A particle in a polyiamond of 34 triangles

·· ·· ·· ·· ▲A ▼B ▲C ·· ·· ·· ··
▼D ▲E ▼F ▲G ▼H ▲I ▼J ▲K ▼L ▲M ··
▲N ▼O ▲P ▼Q ▲R ▼S ▲T ▼U ▲V ▼W ▲X
·· ▲Y ▼Z ▲a ▼b ▲c ▼d ▲e ▼f ▲g ··
·· ·· ·· ▼h ·· ·· ·· ·· ·· ·· ··

These equilateral triangles of side 1 are joined along their common edges. Bound the lowest eigenvalue λ₁ of the continuum −∇² with hard walls. Where is the particle?

Bounds are rounded outwards (lower ones down, upper ones up), and the tabulated levels μ are rounded down. Gaps come from the printed bounds.

The area is 17√3/2, so Faber–Krahn gives λ₁ ≥ 1.234. Along the three lattice directions, chord lengths ℓ are at most (6, 4, 4) in P and S; (5, 4, 4) in H, I, J, Z and a; (6, 4, 3) in Q, R, T, U and V. Each chord costs at least π²/ℓ², |∇ψ|² is 2/3 of the three squared derivatives' sum, and no triangle, listed or not, has a smaller Σ1/ℓ² than the first, so λ₁ ≥ (2π²/3)(1/36 + 1/16 + 1/16) ≥ 1.005.

Crouzeix–Raviart functions are linear on each triangle and match only at edge midpoints. Their lowest level μ obeys μu = 16u − 4s, where s sums u over the other edges of an edge's two triangles. By Collatz–Wielandt, the largest s/u for any positive u on the 41 inner edges bounds μ from below:

edge | u | s | s/u ≤
AB | 15 | 39 + 15 = 54 | 3.600
AH | 39 | 15 + 59 + 68 = 142 | 3.642
BC | 15 | 15 + 38 = 53 | 3.534
CJ | 38 | 15 + 67 + 55 = 137 | 3.606
DE | 14 | 23 + 28 = 51 | 3.643
EF | 23 | 14 + 28 + 41 = 83 | 3.609
EO | 28 | 14 + 23 + 20 + 45 = 102 | 3.643
FG | 41 | 23 + 59 + 68 = 150 | 3.659
GH | 59 | 39 + 41 + 68 + 68 = 216 | 3.662
GQ | 68 | 41 + 59 + 67 + 81 = 248 | 3.648
HI | 68 | 39 + 59 + 67 + 84 = 249 | 3.662
IJ | 67 | 38 + 68 + 84 + 55 = 245 | 3.657
IS | 84 | 68 + 67 + 88 + 84 = 307 | 3.655
JK | 55 | 38 + 67 + 36 + 60 = 201 | 3.655
KL | 36 | 55 + 60 + 15 = 130 | 3.612
KU | 60 | 55 + 36 + 72 + 56 = 219 | 3.650
LM | 15 | 36 + 18 = 54 | 3.600
MW | 18 | 15 + 35 + 15 = 65 | 3.612
NO | 20 | 28 + 45 = 73 | 3.650
OP | 45 | 28 + 20 + 67 + 49 = 164 | 3.645
PQ | 67 | 68 + 45 + 49 + 81 = 243 | 3.627
PZ | 49 | 45 + 67 + 25 + 41 = 178 | 3.633
QR | 81 | 68 + 67 + 88 + 72 = 295 | 3.642
RS | 88 | 84 + 81 + 72 + 84 = 321 | 3.648
Rb | 72 | 81 + 88 + 50 + 44 = 263 | 3.653
ST | 84 | 84 + 88 + 72 + 63 = 307 | 3.655
TU | 72 | 60 + 84 + 63 + 56 = 263 | 3.653
Td | 63 | 84 + 72 + 39 + 35 = 230 | 3.651
UV | 56 | 60 + 72 + 35 + 37 = 204 | 3.643
VW | 35 | 18 + 56 + 37 + 15 = 126 | 3.600
Vf | 37 | 56 + 35 + 25 + 17 = 133 | 3.595
WX | 15 | 18 + 35 = 53 | 3.534
YZ | 25 | 49 + 41 = 90 | 3.600
Za | 41 | 49 + 25 + 50 + 25 = 149 | 3.635
ab | 50 | 72 + 41 + 25 + 44 = 182 | 3.640
ah | 25 | 41 + 50 = 91 | 3.640
bc | 44 | 72 + 50 + 39 = 161 | 3.660
cd | 39 | 63 + 44 + 35 = 142 | 3.642
de | 35 | 63 + 39 + 25 = 127 | 3.629
ef | 25 | 37 + 35 + 17 = 89 | 3.560
fg | 17 | 37 + 25 = 62 | 3.648

So μ ≥ 16 − 4×249/68 = 23/17, from HI. Liu's bound 1/λ₁ ≤ 1/μ + (0.1893h)² allows for what such functions miss on triangles of side h. With h = 1 it gives λ₁ ≥ 1.290. From above, take a continuous piecewise linear ψ with these values on the lattice with h = 1/2, where dots lie on the wall:

                     ·   ·   ·
                   ·   4   4   ·
 ·   ·   ·   ·   ·   8  10   8   ·   ·   ·
   ·   2   4   7  12  15  15  11   7   4   ·
     ·   4   9  14  18  20  18  14   9   4   ·
   ·   2   7  13  17  20  20  17  12   6   2   ·
 ·   ·   ·   8  13  16  17  15  12   7   ·   ·   ·
       ·   3   6   9   9   9   8   5   2   ·
     ·   ·   ·   3   ·   ·   ·   ·   ·   ·   ·
               ·   ·
                 ·

With Σψ² = 6113 and Σψψ′ = 16435 over neighbouring pairs, λ₁ ≤ 32(18339 − 16435)/(18339 + 16435) ≤ 1.753. On finer meshes, the same two methods give:

h | edges | μ | lower | upper | gap/upper | time
1/2 | 184 | 1.5585 | 1.537 | 1.742 | 12% | 10 ms
1/4 | 776 | 1.6068 | 1.601 | 1.670 | 4.1% | 20 ms
1/8 | 3184 | 1.624 | 1.622 | 1.647 | 1.5% | 50 ms
1/16 | 12896 | 1.6305 | 1.6301 | 1.6388 | 0.53% | 0.7 s (also bounding λ₂ to λ₅)

Given λ₂ ≥ 3.18 from the last mesh, Lehmann–Goerisch with 2985 quartic functions narrows this to 1.634408 ≤ λ₁ ≤ 1.634443.

From the largest down, the probabilities in the best trial state, and in brackets those of the Crouzeix–Raviart eigenvector at h = 1 (both uncertified), are S 12.5% (11.0%), R 10.2% (9.8%), T 9.5% (8.1%), I 9.3% (8.2%), Q 7.4% (7.8%), U 6.6% (5.8%), H 4.7% (4.9%), b 4.6% (4.8%), J 4.5% (4.5%), G 4.5% (4.9%), K 4.0% (3.8%), d 4.0% (3.3%) and the other 22 together 18.2% (23.1%).